Where Temple's bound loses for ¹Σ⁺, ³Σ⁺ and ³Π in LiHe₂H⁶⁺ (line, R = 1.25 bohr)

Two electrons move in the continuum around fixed nuclei: He(1), Li, He(2) and H lie on a line in that order, with spacing R, where R = 1.25. In atomic units Ĥ = h₁ + h₂ + 1/r₁₂, with h = −∇²/2 − 2/r_He(1) − 3/r_Li − 2/r_He(2) − 1/r_H. Energies omit the nuclear repulsion, 2/1.25 + 2·6/1.25 + 3/2.5 + 4/2.5 + 2/3.75 ≈ 14.533. The point group is C∞v, of whose rotations about the z axis only multiples of 45° are used to sort the states. In each of the sectors ¹Σ⁺ (totally symmetric), ³Σ⁺ and ³Π (transforming like x), the levels are E₀ ≤ E₁ ≤ …, with each multiplet counted once. How is a trial function's residual spread over kinetic energy, and what does weighting it gain?

Bounds are rounded outwards (lower ones and ρ down, upper ones up), and gaps and percentages come from the printed numbers. Gaps, w and w·m are rounded up, and shares of ‖r‖² down.

Certified lower bounds on the levels of h include −8.151 (1σ), −5.789 (2σ), −5.091 (3σ), −3.995 (1π), −3.352 (4σ), −2.990 (2π) and −2.331 (3π). Their sums bound the levels of Ĥ, as the repulsion is positive. Bazley's projection, 1/r₁₂ ≥ (Q r₁₂ Q)⁻¹ with Q spanned by the pairs of 41 orbitals, restores part of it:

sector | some low configurations without repulsion | Bazley's E₀ ≥ | Bazley's E₁ ≥
¹Σ⁺ | (1σ)² −16.302, 1σ 2σ −13.940, 1σ 3σ −13.242 | −14.768 | −13.031
³Σ⁺ | 1σ 2σ −13.940, 1σ 3σ −13.242, 1σ 4σ −11.503 | −13.189 | −12.500
³Π | 1σ 1π −12.146, 1σ 2π −11.141, 1σ 3π −10.482 | −11.357 | −10.553

For a normalized ψ of K symmetrized correlated Gaussians, λ = ⟨Ĥ⟩ is an upper bound and r = (Ĥ − λ)ψ is the residual. If λ < ρ ≤ E₁, then (Ĥ − E₀)(Ĥ − ρ) ≥ 0, which gives Temple's E₀ ≥ λ − ‖r‖²/(ρ − λ). Even with half its kinetic energy, h is certified to stay above −14.3. So with T the electrons' kinetic energy and any s > 0, Ĥ + c ≥ (T + s)/2 for c = 28.6 + s/2. Dividing the product by Ĥ + c discounts the residual's short wavelengths, and gives the weighted bound E₀ ≥ λ − μ(ρ + c)/(ρ − λ) for a certified μ ≥ 2⟨r|(T + s)⁻¹|r⟩. Both norms are rounded up far enough to cover the rounding of λ.

Both norms come from m(t) = ⟨r|exp(−tT)|r⟩, in which kinetic energies above about 1/t are damped: ‖r‖² = m(0), and μ must be at least 2∫exp(−st)m(t)dt over t > 0. That integrand is convex, so trapezoids overestimate it, and any μ ≥ Σ w·m will do. The weight w is exp(−st) times the lengths of the intervals beside t, with 2/s for the unbounded one. Each sector's first table has m for several bases, and that sum for the largest, all rounded up. Its second compares some smaller bases' gaps with their error, estimated by the height δ of their λ above the best one.

¹Σ⁺ has ρ = −13.031, s = 5 and c = 31.1:

t | m, K = 16 | m, K = 64 | m, K = 256 | w | w·m
0 | 12.4 | 2.36 | 0.436 | 1.00×10⁻⁶ | 4.36×10⁻⁷
1×10⁻⁶ | not computed | not computed | 0.0519 | 5.00×10⁻⁶ | 2.60×10⁻⁷
5×10⁻⁶ | not computed | not computed | 0.0184 | 1.90×10⁻⁵ | 3.50×10⁻⁷
2×10⁻⁵ | not computed | 0.556 | 0.00697 | 9.50×10⁻⁵ | 6.63×10⁻⁷
0.0001 | 4.96 | 0.260 | 0.00224 | 0.000480 | 1.08×10⁻⁶
0.0005 | 1.93 | 0.0789 | 0.000658 | 0.00190 | 1.26×10⁻⁶
0.002 | 0.798 | 0.0260 | 0.000218 | 0.00941 | 2.06×10⁻⁶
0.01 | 0.214 | 0.00628 | 5.28×10⁻⁵ | 0.0457 | 2.42×10⁻⁶
0.05 | 0.0410 | 0.000955 | 6.85×10⁻⁶ | 0.148 | 1.02×10⁻⁶
0.2 | 0.00614 | 0.000120 | 5.65×10⁻⁷ | 0.203 | 1.15×10⁻⁷

The sum is at most 9.67×10⁻⁶. With μ = 9.70×10⁻⁶ and λ = −14.634993 the gap is 9.70×10⁻⁶·18.069/1.603993 ≤ 0.000110, against Temple's 0.436/1.603993 ≤ 0.272. So E₀ ∈ [−14.635103, −14.634993].

K | λ | δ | ‖r‖² | μ | Temple gap/δ | weighted gap/δ
2 | −14.268 | 0.367 | 36.9 | 0.504 | 81 | 20
4 | −14.469 | 0.166 | 25.4 | 0.238 | 106 | 18
8 | −14.574 | 0.0610 | 20.5 | 0.118 | 218 | 23
16 | −14.619 | 0.0160 | 12.4 | 0.0320 | 488 | 23
32 | −14.6318 | 0.00319 | 5.65 | 0.00702 | 1106 | 25

³Σ⁺ has ρ = −12.5, s = 5 and c = 31.1:

t | m, K = 16 | m, K = 64 | m, K = 256 | w | w·m
0 | 12.4 | 3.23 | 0.539 | 5.00×10⁻⁶ | 2.70×10⁻⁶
5×10⁻⁶ | not computed | not computed | 0.0346 | 2.00×10⁻⁵ | 6.92×10⁻⁷
2×10⁻⁵ | not computed | not computed | 0.0149 | 9.50×10⁻⁵ | 1.42×10⁻⁶
0.0001 | not computed | 0.309 | 0.00472 | 0.000480 | 2.27×10⁻⁶
0.0005 | 3.23 | 0.118 | 0.00133 | 0.00190 | 2.53×10⁻⁶
0.002 | 1.29 | 0.0491 | 0.000452 | 0.00941 | 4.26×10⁻⁶
0.01 | 0.382 | 0.0135 | 0.000117 | 0.0457 | 5.35×10⁻⁶
0.05 | 0.0858 | 0.00236 | 1.69×10⁻⁵ | 0.148 | 2.51×10⁻⁶
0.2 | 0.0131 | 0.000254 | 1.77×10⁻⁶ | 0.203 | 3.60×10⁻⁷

The sum is at most 2.21×10⁻⁵. With μ = 2.21×10⁻⁵ and λ = −13.169960 the gap is 2.21×10⁻⁵·18.6/0.669960 ≤ 0.000614, against Temple's 0.539/0.669960 ≤ 0.805. So E₀ ∈ [−13.170574, −13.169960].

K | λ | δ | ‖r‖² | μ | Temple gap/δ | weighted gap/δ
2 | −12.628 | 0.542 | 30.2 | 0.676 | 435 | 181
4 | −12.934 | 0.236 | 22.6 | 0.243 | 221 | 44
8 | −13.059 | 0.111 | 20.6 | 0.187 | 332 | 56
16 | −13.140 | 0.0300 | 12.4 | 0.0575 | 646 | 56

³Π has ρ = −10.553, s = 10 and c = 33.6 (its Gaussians also reach ³Φ, which Bazley's bound puts above −9.661):

t | m, K = 16 | m, K = 64 | m, K = 256 | w | w·m
0 | 5.72 | 2.08 | 0.569 | 5.00×10⁻⁶ | 2.85×10⁻⁶
5×10⁻⁶ | not computed | not computed | 0.0371 | 2.00×10⁻⁵ | 7.42×10⁻⁷
2×10⁻⁵ | not computed | 0.424 | 0.0141 | 9.50×10⁻⁵ | 1.34×10⁻⁶
0.0001 | not computed | 0.147 | 0.00488 | 0.000480 | 2.35×10⁻⁶
0.0005 | 0.800 | 0.0503 | 0.00184 | 0.00190 | 3.50×10⁻⁶
0.002 | 0.449 | 0.0202 | 0.000815 | 0.00932 | 7.60×10⁻⁶
0.01 | 0.153 | 0.00660 | 0.000288 | 0.0435 | 1.26×10⁻⁵
0.05 | 0.0398 | 0.00134 | 5.90×10⁻⁵ | 0.116 | 6.85×10⁻⁶
0.2 | 0.00692 | 0.000160 | 7.75×10⁻⁶ | 0.0474 | 3.68×10⁻⁷

The sum is at most 3.82×10⁻⁵. With μ = 3.82×10⁻⁵ and λ = −11.33537 the gap is 3.82×10⁻⁵·23.047/0.78237 ≤ 0.00113, against Temple's 0.569/0.78237 ≤ 0.728. So E₀ ∈ [−11.33650, −11.33537].

K | λ | δ | ‖r‖² | μ | Temple gap/δ | weighted gap/δ
1 | −10.554 | 0.781 | 22.2 | 0.879 | 28425 | 25939
2 | −11.062 | 0.273 | 22.5 | 0.313 | 162 | 52
4 | −11.197 | 0.138 | 16.0 | 0.126 | 180 | 33
8 | −11.291 | 0.0444 | 10.8 | 0.0566 | 330 | 40
16 | −11.322 | 0.0134 | 5.72 | 0.0202 | 555 | 45

At most 2.72 m(t) of ‖r‖² can lie at kinetic energies T < 1/t, so the rest lies higher. That share is shown for the largest basis, using a lower bound on its ‖r‖². The table also gives the factors by which the error and the two norms fall as K grows, and the enclosure's width relative to the ionization energy (the ion's ground energy, from a separate trial function, less this level's upper bound: −8.143 + 14.634 = 6.491 for ¹Σ⁺, −8.143 + 13.169 = 5.026 for ³Σ⁺, −8.143 + 11.335 = 3.192 for ³Π).

sector | share of ‖r‖² | K | δ falls by | μ by | ‖r‖² by | width | seconds for the largest basis
¹Σ⁺ | 1 − 2.72·0.0184/0.435 ≥ 88% at T > 200000 | 8 → 32 | 19 | 17 | 3.6 | 0.0017% | 36
³Σ⁺ | 1 − 2.72·0.0346/0.538 ≥ 82% at T > 200000 | 4 → 16 | 7.9 | 4.2 | 1.8 | 0.012% | 33
³Π | 1 − 2.72·0.0371/0.567 ≥ 82% at T > 200000 | 4 → 16 | 10 | 6.2 | 2.8 | 0.035% | 62